Moment hierarchy for the spin-1/2 Heisenberg model on the body-centred tetragonal lattice, J = (1, 0.4)

Spins 1/2 sit on the infinite body-centred tetragonal lattice (square layers, each over the squares' centres of the last). Its 3D cell has one site (A), and A(0,0,1) is A shifted by (0,0,1) cells. Each cell's six bonds form two symmetry classes:
class 1, J₁ = 1: A–A(0,0,1), A–A(1,−1,0) (in a layer, making sheets)
class 2, J₂ = 0.4: A–A(1,0,0), A–A(0,1,0), A–A(1,0,1), A–A(0,1,1) (between layers, making a connected net)
H = Σ J Sᵢ·Sⱼ counts each bond once, with ħ = 1. Bound the ground-state energy per site, e.

Bounds and proved ranges are rounded outwards (lower ends down, upper ends up), and a tiny safety margin can shift even round values. Gaps and percentages come from the printed numbers.

Let c₁, c₂ be the means of ⟨S·S⟩ over each class. Then e = 2c₁ + 1.6 c₂. Squares give a first bound. Their four-spin terms cancel by S×S = iS, and an unbonded pair is given its extreme S·S.
Let S be A's spin, and L₁ the sum over A(0,0,1), A(0,0,−1), A(1,−1,0), A(−1,1,0) and L₂ the sum over A(1,0,0), A(−1,0,0), A(0,1,0), A(0,−1,0), A(1,0,1), A(−1,0,−1), A(0,1,1), A(0,−1,−1). For U = −3.3 S − 0.5 L₁ − 0.1 L₂ + iS×(L₁ + 0.3 L₂) and V = 1.7 + S·(L₁ + 0.3 L₂),
  0 ≤ U†·U + V² = 11.0575 + 11.3 S·L₁ + 3.51 S·L₂ + L₁² + 0.55 L₁·L₂ + 0.0775 L₂².
On average S·L₁ = 4c₁, S·L₂ = 8c₂, L₁² ≤ 6, L₁·L₂ ≤ 4 + 16c₂ and L₂² ≤ 16 + 16c₁, so 46.44 c₁ + 36.88 c₂ ≥ −20.4975.
Multiplying by 0.04307 gives e ≥ −0.88283 + R, with the remainder R = −0.00018 c₁ + 0.01158 c₂ (rounded away from zero). Since c₁ ≤ 1/4 and c₂ ≥ −3/4, R ≥ −0.00873. So e ≥ −0.8916.

Any state bounds e from above. These repeat a unit along the given cell vectors, perhaps with commuting or disjoint gates on top, so that interval arithmetic can evaluate them on the infinite lattice.
optimized unit | repeated by | e ≤
two unentangled spins | (1,0,0) (1,−1,1) (0,1,1) | −0.5 + 10⁻⁶
two spins with 12 commuting gates exp(−iθSᶻSᶻ), one a bond, in local axes | (1,0,0) (1,−1,1) (0,1,1) | −0.6436
one 14-site cluster | (2,1,1) (2,−3,−1) (1,0,2) | −0.6179
one 14-site cluster joined by three 4-site gates | (2,−1,−1) (1,0,2) (0,3,1) | −0.6568

The matrix ⟨P†Q⟩ over any list of operators is positive semidefinite in every state. A ground state averaged over symmetries keeps its energy, so entries can be equated under translations and 16 point operations, and many vanish or coincide by spin symmetries and time reversal. Optimizing over the remaining entries, or moments, is a semidefinite program, whose dual certificate is verified in interval arithmetic. The list is centred on A, with 1 included, and reach is the sum of an operator's sites' distances from the centre, in bonds. For example, with A, A(0,0,1), A(1,0,0) as sites 0 to 2, the matrix's real part, summed over components, includes
P \ Q | S₀ | S₁ | S₂ | iS₀×S₁ | iS₀×S₂
S₀ | 3/4 | c₁ | c₂ | −c₁ | −c₂
S₁ | c₁ | 3/4 | ⟨S₁·S₂⟩ | c₁ | 0
S₂ | c₂ | ⟨S₁·S₂⟩ | 3/4 | 0 | c₂
iS₀×S₁ | −c₁ | c₁ | 0 | 3/8 − (1/2)c₁ | (1/2)⟨S₁·S₂⟩
iS₀×S₂ | −c₂ | 0 | c₂ | (1/2)⟨S₁·S₂⟩ | 3/8 − (1/2)c₂

rung | operators added (how many) | moments | e ≥ | relative gap to −0.6568 | uncertified c₁, c₂ | seconds
1 | Sᵢ to reach 1 (13) | 8 | −1.5001 | 128% | −0.75, 0.00 | <0.1
2 | Sᵢ to reach 2 (55) | 33 | −1.5001 | 128% | −0.75, 0.00 | <0.1
3 | Sᵢ·Sⱼ on bonds to reach 3 (120) | 184 | −1.0168 | 55% | −0.49, −0.02 | 0.3
4 | Sᵢ×Sⱼ on bonds to reach 3 (120) | 472 | −0.7431 | 13% | −0.36, −0.01 | 1
5 | rank-2 SᵢSⱼ on bonds to reach 3 (120) | 472 | −0.7431 | 13% | −0.36, −0.01 | 1
6 | products of spins two steps apart to reach 2 (252) | 1344 | −0.7225 | 10% | −0.35, −0.01 | 6
7 | Sᵢ to reach 3 (147); Sᵢ·Sⱼ on bonds to reach 4 (216); Sᵢ×Sⱼ on bonds to reach 4 (216); rank-2 SᵢSⱼ on bonds to reach 4 (216) | 2481 | −0.7160 | 9.0% | −0.35, −0.01 | 29
Rank 2 is the symmetric traceless part of the tensor product, and pairs two steps apart get all three products. Three-spin products live on connected triples, as Sᵢ(Sⱼ·Sₖ) and Sᵢ·(Sⱼ×Sₖ). The levels of a four-arm star require 4c₁ ≥ −1.5, but rungs 1, 2 and 3 have −3.00, −3.00 and −1.96. Rung 4 has −1.44.

Starting from rung 6's −0.7225, each group of operators is either dropped or extended by one shell, and the extensions' gains were used to choose rung 7:
operators | e ≥ if dropped | next reach (how many) | moments | e ≥ if extended
Sᵢ | −0.7350 | 3 (147) | 1396 | −0.7160
Sᵢ·Sⱼ on bonds | −0.7225 | 4 (216) | 1709 | −0.7225
Sᵢ×Sⱼ on bonds | −0.7349 | 4 (216) | 2064 | −0.7224
rank-2 SᵢSⱼ on bonds | −0.7225 | 4 (216) | 2429 | −0.7225
products of spins two steps apart | −0.7431 | not run | – | –
three-spin products | absent | 2 (264) | 1344 | −0.7206
Dropping products of spins two steps apart costs most, 0.0206 or 31% of that rung's gap. Of the extensions that were run, that of Sᵢ gains most, 0.0065 or 9.9% of that rung's gap. Adding Sᵢ·Sⱼ on bonds gained 0.4833 at first, but none of that is lost by dropping them now.

Rung 7 raises the −0.8916 worked out above to −0.7160, with a separate certificate that isn't printed. So −0.7160 ≤ e ≤ −0.6568, which is 0.1568 to 0.2160 below the unentangled state's −0.5. Diagonalizing 15 sites with periods (2,1,2) (2,−1,−1) (1,−2,1) gives an uncertified −0.5597, which the upper bound rules out for the infinite lattice. Minimizing and maximizing a mean under rung 6 and e ≤ −0.6568 bounds it too.
symmetry-averaged mean | rung 7, uncertified | best trial state | proved range
c₁ | −0.348 | −0.328 | −0.357 to −0.275
c₂ | −0.012 | −0.001 | −0.066 to 0.020
S·S on A–A(1,1,1) (2 steps) | 0.003 | not run | −0.310 to 0.243
S·S on A–A(1,−1,1) (2 steps) | 0.208 | not run | ≥ 0.090
S·S on A–A(2,1,1) (3 steps) | −0.002 | not run | −0.093 to 0.091
S·S on A–A(2,−1,−1) (3 steps) | −0.015 | not run | −0.247 to 0.161

At other values of J₂, rung 6 and a state with commuting gates, its repeating unit and angles chosen afresh for each row, give these bounds, beside the rung's uncertified means:
J₂ | e ≥ | e ≤ | relative gap | c₁ | c₂ | S·S on A–A(1,1,1)
−0.2 | −0.7145 | −0.6404 | 12% | −0.35 | 0.01 | −0.003
0 | −0.7121 | −0.6394 | 11% | −0.36 | 0.00 | 0.00
0.2 | −0.7146 | −0.6404 | 12% | −0.35 | −0.01 | −0.003
0.6 | −0.7378 | −0.6495 | 14% | −0.34 | −0.03 | 0.01
0.8 | −0.7655 | −0.6594 | 16% | −0.31 | −0.05 | 0.03
1.2 | −1.0028 | −0.9009 | 11% | 0.13 | −0.26 | 0.21